Moment hierarchy for the spin-1/2 anisotropic XY model in a field on the rectangular lattice, J = (0.5, 1), η = 0.25, h = 0.6

Spins 1/2 with Pauli matrices X, Y, Z sit on the infinite rectangular lattice (a square lattice of coupled chains). Its 2D cell has one site (A), and A(1,0) is A shifted by (1,0) cells. Each cell's two bonds form two symmetry classes:
class 1, J₁ = 0.5: A–A(1,0) (making chains)
class 2, J₂ = 1: A–A(0,1) (making chains)
H = Σ J (XᵢXⱼ + η YᵢYⱼ) − h Σ Zᵢ counts each bond once, with η = 0.25 and h = 0.6. Bound the ground-state energy per site, e.

Bounds and proved ranges are rounded outwards (lower ends down, upper ends up). Gaps and percentages come from the printed numbers.

Let x₁, x₂ be the means of ⟨XX⟩ over each class, y₁, y₂ those of ⟨YY⟩ over each class and m that of ⟨Z⟩ over the sites. Then e = 0.5 x₁ + x₂ + 0.125 y₁ + 0.25 y₂ − 0.6 m. Squares give a first bound. Products are symmetrized, so that anticommuting strings cancel, and a string outside H is bounded by ±1.
Call A site 0 and A(1,0), A(−1,0), A(0,1), A(0,−1) sites 1 to 4, with T₁ = X₀X₁+X₀X₂, T₂ = X₀X₃+X₀X₄, T₃ = Y₀Y₁+Y₀Y₂, T₄ = Y₀Y₃+Y₀Y₄ and T₅ = Z₀. For V = −2.8 − 0.4 T₁ − 0.8 T₂ − 0.1 T₃ − 0.2 T₄ + T₅,
  0 ≤ V² = 7.84 + 2.24 T₁ + 4.48 T₂ + 0.56 T₃ + 1.12 T₄ − 5.6 T₅ + 0.16 T₁² + 0.64 T₁T₂ + 0.08 T₁T₃ + 0.16 T₁T₄ − 0.8 T₁T₅ + 0.64 T₂² + 0.16 T₂T₃ + 0.32 T₂T₄ − 1.6 T₂T₅ + 0.01 T₃² + 0.04 T₃T₄ − 0.2 T₃T₅ + 0.04 T₄² − 0.4 T₄T₅ + T₅².
On average T₁ = 2x₁, T₂ = 2x₂, T₃ = 2y₁, T₄ = 2y₂, T₅ = m, T₁² ≤ 4, T₁T₂ ≤ 4, T₁T₃ ≤ 2, T₁T₄ = 0, T₁T₅ = 0, T₂² ≤ 4, T₂T₃ = 0, T₂T₄ ≤ 2, T₂T₅ = 0, T₃² ≤ 4, T₃T₄ ≤ 4, T₃T₅ = 0, T₄² ≤ 4, T₄T₅ = 0 and T₅² = 1, so 4.48 x₁ + 8.96 x₂ + 1.12 y₁ + 2.24 y₂ − 5.6 m ≥ −15.76.
Multiplying by 3/28 gives e ≥ −1.68858 + R, with the remainder R = 0.02 x₁ + 0.04 x₂ + 0.005 y₁ + 0.01 y₂. Since x₁ ≥ −1, x₂ ≥ −1, y₁ ≥ −1 and y₂ ≥ −1, R ≥ −0.075. So e ≥ −1.7636.

Any state bounds e from above. These repeat a unit along the given cell vectors, perhaps with commuting or disjoint gates on top, so that interval arithmetic can evaluate them on the infinite lattice.
optimized unit | repeated by | e ≤
two unentangled spins | (1,1) (1,−1) | −1.56 + 10⁻⁶
two spins with 4 commuting gates exp(−iθSᶻSᶻ), one a bond, in local axes | (1,1) (1,−1) | −1.5665
one 14-site cluster | (4,−2) (1,3) | −1.5651
one 14-site cluster joined by two 4-site and one 3-site gate | (3,1) (2,−4) | −1.5666

The matrix ⟨P†Q⟩ over any list of operators is positive semidefinite in every state. A ground state averaged over symmetries keeps its energy, so entries can be equated under translations and 4 point operations, and many vanish or coincide by spin symmetries and time reversal. Optimizing over the remaining entries, or moments, is a semidefinite program, whose dual certificate is verified in interval arithmetic. The list is centred on A, with 1 included, and reach is the sum of an operator's sites' distances from the centre, in bonds. For example, with A, A(1,0), A(0,1), A(−1,0) as sites 0 to 3, the matrix's real part includes
P \ Q | X₀ | X₁ | X₂ | iZ₀Y₂ | iZ₀Y₃
X₀ | 1 | x₁ | x₂ | y₂ | y₁
X₁ | x₁ | 1 | ⟨X₁X₂⟩ | 0 | 0
X₂ | x₂ | ⟨X₁X₂⟩ | 1 | −⟨Z₀Z₂⟩ | 0
iZ₀Y₂ | y₂ | 0 | −⟨Z₀Z₂⟩ | 1 | ⟨Y₂Y₃⟩
iZ₀Y₃ | y₁ | 0 | 0 | ⟨Y₂Y₃⟩ | 1

rung | operators added (how many) | moments | e ≥ | relative gap to −1.5666 | uncertified x₁, x₂, y₁, y₂, m | seconds
1 | X, Y, Z to reach 1 (15); H's own bond strings to reach 1 (8) | 24 | −1.6013 | 2.2% | −0.93, −0.94, −0.15, −0.19, 0.22 | <0.1
2 | X, Y, Z to reach 3 (75); H's own bond strings to reach 3 (32) | 198 | −1.5996 | 2.1% | −0.94, −0.94, −0.16, −0.18, 0.21 | <0.1
3 | other Pauli strings on bonds to reach 1 (28) | 297 | −1.5685 | 0.12% | −0.95, −0.96, −0.03, −0.07, 0.19 | 0.1
4 | products of spins two steps apart to reach 2 (126) | 829 | −1.5672 | 0.038% | −0.96, −0.96, −0.02, −0.06, 0.19 | 0.7
5 | three-spin products to reach 2 (162) | 1297 | −1.5670 | 0.026% | −0.96, −0.96, −0.02, −0.06, 0.19 | 2
6 | X, Y, Z to reach 4 (123); H's own bond strings to reach 5 (72); other Pauli strings on bonds to reach 3 (112); three-spin products to reach 4 (594) | 6488 | −1.5668 | 0.013% | −0.96, −0.96, −0.02, −0.05, 0.19 | 91
Three-spin products live on connected triples.

Starting from rung 5's −1.5670, each group of operators is either dropped or extended by one shell, and the extensions' gains were used to choose rung 6:
operators | e ≥ if dropped | next reach (how many) | moments | e ≥ if extended
X, Y, Z | −1.5671 | 4 (123) | 2106 | −1.5670
H's own bond strings | −1.5671 | 5 (72) | 2025 | −1.5670
other Pauli strings on bonds | −1.5671 | 3 (112) | 1890 | −1.5669
products of spins two steps apart | −1.5675 | not run | – | –
three-spin products | −1.5672 | 3 (486) | 2815 | −1.5668

Rung 6 raises the −1.7636 worked out above to −1.5668, with a separate certificate that isn't printed. So −1.5668 ≤ e ≤ −1.5666. Diagonalizing 16 sites with periods (4,0) (0,4) gives an uncertified −1.5667. Minimizing and maximizing a mean under rung 5 and e ≤ −1.5666 bounds it too.
symmetry-averaged mean | rung 6, uncertified | best trial state | proved range
x₁ | −0.956 | −0.956 | −0.963 to −0.949
x₂ | −0.957 | −0.958 | −0.964 to −0.950
y₁ | −0.022 | −0.021 | not run
y₂ | −0.054 | −0.053 | not run
m | 0.192 | 0.192 | 0.176 to 0.208
XX on A–A(1,1) (2 steps) | 0.956 | not run | 0.949 to 0.963
XX on A–A(2,0) (2 steps) | 0.956 | not run | 0.949 to 0.963
XX on A–A(2,1) (3 steps) | −0.956 | not run | −0.963 to −0.948
XX on A–A(1,2) (3 steps) | −0.956 | not run | not run
XX on A–A(2,2) (4 steps) | 0.956 | not run | not run

At other values of h, rung 5 and a state with commuting gates, its repeating unit and angles chosen afresh for each row, give these bounds, beside some of the rung's uncertified means:
h | e ≥ | e ≤ | relative gap | m | XX on A–A(1,1)
0 | −1.5097 | −1.5093 | 0.027% | 0.00 | 0.99
0.2 | −1.5160 | −1.5156 | 0.026% | 0.06 | 0.99
0.4 | −1.5351 | −1.5347 | 0.026% | 0.13 | 0.98
0.8 | −1.6119 | −1.6114 | 0.031% | 0.26 | 0.93
1 | −1.6701 | −1.6695 | 0.036% | 0.32 | 0.89
1.4 | −1.8275 | −1.8268 | 0.038% | 0.46 | 0.79